A quantum dot of 23 unit cubes in four layers

Layer 1:
· · · · ·
· A B · ·
· C D · ·
· · E · ·

Layer 2:
· · F · ·
G H I J ·
K L M N O
P Q R · ·

Layer 3:
· · · · ·
S T · · ·
· · U · ·
· · · · ·

Layer 4:
· · · · ·
· · V · ·
· · W · ·
· · · · ·

Layers are stacked along z, with x to the right and y up the page. Bound the lowest eigenvalue λ of the continuum −∇² in the union of A to W, with ψ = 0 on its surface. Is the seven-point finite-difference eigenvalue a bound here?

Bounds are rounded outwards (lower ones down, upper ones up). Gaps come from the printed bounds.

Enlarging the dot lowers λ, so the enclosing 5×4×4 box gives λ ≥ π²(1/25 + 1/16 + 1/16) ≥ 1.628. The ball of the same volume 23, with a radius just under 1.7642, lies lower too (Faber–Krahn), so λ ≥ π²/1.7642² ≥ 3.171. Along a wall-to-wall chord of length ℓ, the kinetic energy is at least π²/ℓ² per unit probability. Summed over the axis-parallel chords through a point, 1/ℓ² is 1/25 + 1/16 + 1/16 = 33/200 in M; 1/16 + 1/9 + 1/9 = 41/144 in H; 1/16 + 1/16 + 1/4 = 3/8 in I; 1/25 + 1/9 + 1/4 = 361/900 in L; 1/16 + 1/9 + 1/4 = 61/144 in D, G and R; 1/9 + 1/4 + 1/4 = 11/18 in A and B; and no less in C, E, F, J, K, N, O, P, Q, S, T, U, V and W. So λ ≥ 33π²/200 ≥ 1.628.

A plane section, which costs at least its own lowest level (certified separately), can replace two of the chords. Each cube then pays for its section and for the chord normal to it.

normal | sections and their lower bounds | a cheapest cube | λ ≥
x | BDEFIMRUVW 3.20; ACHLQT 4.47; GKPS 9.35; JN 12.33; O 19.73 | M: 3.20 + π²/25 | 3.59
y | ABGHIJST 3.60; CDKLMNOUW 4.14; EPQR 9.35; F, V 19.73 | I: 3.60 + π²/16 | 4.21
z | FGHIJKLMNOPQR 1.87; ABCDE 4.69; ST, VW 12.33; U 19.73 | M: 1.87 + π²/16 | 2.48

The inscribed 2×2×2 box ABCDHILM gives λ ≤ 3π²/4 ≤ 7.403. A better trial state mixes the normalized ground states of four boxes, each extended by zero: u₁ on ABCDHILM (2×2×2, level 7.403), u₂ on GHIKLMPQR (3×3×1, level 12.07), u₃ on BDEIMR (1×3×2, level 13.44) and u₄ on GHST (2×1×2, level 14.81). Where they overlap, (∫uᵢuⱼ, ∫∇uᵢ·∇uⱼ) is (0.394, 1.84) for u₁u₂; (0.486, 2.94) for u₁u₃; (0.0608, −0.150) for u₁u₄; (0.214, 1.01) for u₂u₃; (0.174, 0.812) for u₂u₄. These are rounded to the safe side, and ψ = 10u₁ + 2u₂ + u₃ + u₄ has ∫ψ² ≥ 134.248 and ∫|∇ψ|² ≤ 953.518, so λ ≤ 7.103.

Hersch's method gives each shared face its own number p, and adds p∫ψ² over that face to the energy on one side and −p∫ψ² on the other, which changes nothing in total. Each cube then separates into intervals with these Robin coefficients at their ends (∞ at walls), and λ is at least the lowest cube's level. The table gives each interval's two coefficients and its ground state, with rounded constants and coordinates measured within the cube, and adds up the exact levels, each rounded down.

cube | x ends: ground state | y | z | level ≥
A | (∞, 0): sin(πx/2) | (−0.3, ∞): sin(1.35(1−y)) | (∞, −0.5): sin(1.17z) | 2.46 + 1.82 + 1.35 = 5.63
B | (0, ∞): cos(πx/2) | (−0.2, ∞): sin(1.43(1−y)) | (∞, −0.6): sin(1.05z) | 2.46 + 2.05 + 1.10 = 5.61
C | (∞, −0.2): sin(1.43x) | (∞, 0.3): sin(1.74y) | (∞, −0.8): sin(0.759z) | 2.05 + 3.03 + 0.57 = 5.65
D | (0.2, ∞): sin(1.69(1−x)) | (1.9, 0.2): sin(1.18y + 0.56) | (∞, −0.5): sin(1.17z) | 2.85 + 1.39 + 1.35 = 5.59
E | (∞, ∞): sin(πx) | (∞, −1.9): sinh(1.80y) | (∞, −1.2): sinh(0.790z) | 9.86 − 3.24 − 0.63 = 5.99
F | (∞, ∞): sin(πx) | (−3.7, ∞): sinh(3.70(1−y)) | (∞, ∞): sin(πz) | 9.86 − 13.66 + 9.86 = 6.06
G | (∞, −1.8): sinh(1.68x) | (0.5, ∞): sin(1.84(1−y)) | (∞, 2): sin(2.29z) | −2.82 + 3.37 + 5.23 = 5.78
H | (1.8, 0): cos(1.04(1−x)) | (0, ∞): cos(πy/2) | (0.5, 2.9): sin(1.44(1−z) + 0.46) | 1.09 + 2.46 + 2.08 = 5.63
I | (0, 2.4): cos(1.13x) | (−0.4, 3.7): sin(0.916(1−y) + 0.24) | (0.6, ∞): sin(1.88(1−z)) | 1.27 + 0.83 + 3.53 = 5.63
J | (−2.4, ∞): sinh(2.36(1−x)) | (−0.5, ∞): sin(1.17(1−y)) | (∞, ∞): sin(πz) | −5.56 + 1.35 + 9.86 = 5.65
K | (∞, −2.1): sinh(2.03x) | (1.6, −0.5): sin(0.468y + 0.28) | (∞, ∞): sin(πz) | −4.12 + 0.21 + 9.86 = 5.95
L | (2.1, −0.3): sin(0.847x + 0.38) | (1.9, 0): cos(1.06(1−y)) | (0.8, ∞): sin(1.96(1−z)) | 0.71 + 1.12 + 3.83 = 5.66
M | (0.3, 2.7): sin(1.33(1−x) + 0.46) | (1.8, 0.4): cos(1.26y − 0.96) | (0.5, 3.7): sin(1.51(1−z) + 0.39) | 1.77 + 1.59 + 2.26 = 5.62
N | (−2.7, 3.7): sinh(2.70(1−x) + 0.93) | (∞, 0.5): sin(1.84y) | (∞, ∞): sin(πz) | −7.27 + 3.37 + 9.86 = 5.96
O | (−3.7, ∞): sinh(3.70(1−x)) | (∞, ∞): sin(πy) | (∞, ∞): sin(πz) | −13.66 + 9.86 + 9.86 = 6.06
P | (∞, −1.6): sinh(1.43x) | (∞, −1.6): sinh(1.43y) | (∞, ∞): sin(πz) | −2.04 − 2.04 + 9.86 = 5.78
Q | (1.6, −1): sinh(0.917x + 0.65) | (∞, −1.9): sinh(1.80y) | (∞, ∞): sin(πz) | −0.85 − 3.24 + 9.86 = 5.77
R | (1, ∞): sin(2.03(1−x)) | (∞, −1.8): sinh(1.68y) | (1.2, ∞): sin(2.09(1−z)) | 4.11 − 2.82 + 4.37 = 5.66
S | (∞, −1.1): sinh(0.553x) | (∞, ∞): sin(πy) | (−2, ∞): sinh(1.92(1−z)) | −0.31 + 9.86 − 3.67 = 5.88
T | (1.1, ∞): sin(2.06(1−x)) | (∞, ∞): sin(πy) | (−2.9, ∞): sinh(2.88(1−z)) | 4.24 + 9.86 − 8.31 = 5.79
U | (∞, ∞): sin(πx) | (∞, ∞): sin(πy) | (−3.7, 3.2): cosh(3.70(1−z) + 1.3) | 9.86 + 9.86 − 13.70 = 6.02
V | (∞, ∞): sin(πx) | (−3.7, ∞): sinh(3.70(1−y)) | (∞, ∞): sin(πz) | 9.86 − 13.66 + 9.86 = 6.06
W | (∞, ∞): sin(πx) | (∞, 3.7): sin(2.54y) | (−3.2, ∞): sinh(3.19(1−z)) | 9.86 + 6.45 − 10.18 = 6.13

Hence λ ≥ 5.59, set by D, which beats the planes' 4.21. Subdividing tightens this. Each row below uses the optimal p on its grid for the lower bound, and Rayleigh–Ritz with piecewise triquadratic functions for the upper one. Graded parts grow as 1:3:5 from both ends.

parts per side | numbers p | functions | lower | upper | gap/upper | time
1 | 33 | 69 | 5.66 | 6.41 | 12% | 20 ms
2 equal | 408 | 955 | 5.83 | 6.28 | 7.2% | 90 ms
4 equal | 3840 | 9591 | 6.01 | 6.24 | 3.7% | 1.4 s
4 graded | 3840 | 9591 | 6.07 | 6.22 | 2.4% | 1.5 s
6 graded | 13608 | 34739 | 6.134 | 6.207 | 1.2% | 16 s

On a box, the seven-point Laplacian always underestimates λ. On this region it gives, in floating point:

spacing | inner points | eigenvalue | verdict
1/2 | 69 | 6.456 | too high
1/3 | 341 | 6.436 | too high
1/4 | 955 | 6.392 | too high
1/6 | 3761 | 6.331 | too high
1/8 | 9591 | 6.296 | too high

So it is not a lower bound here.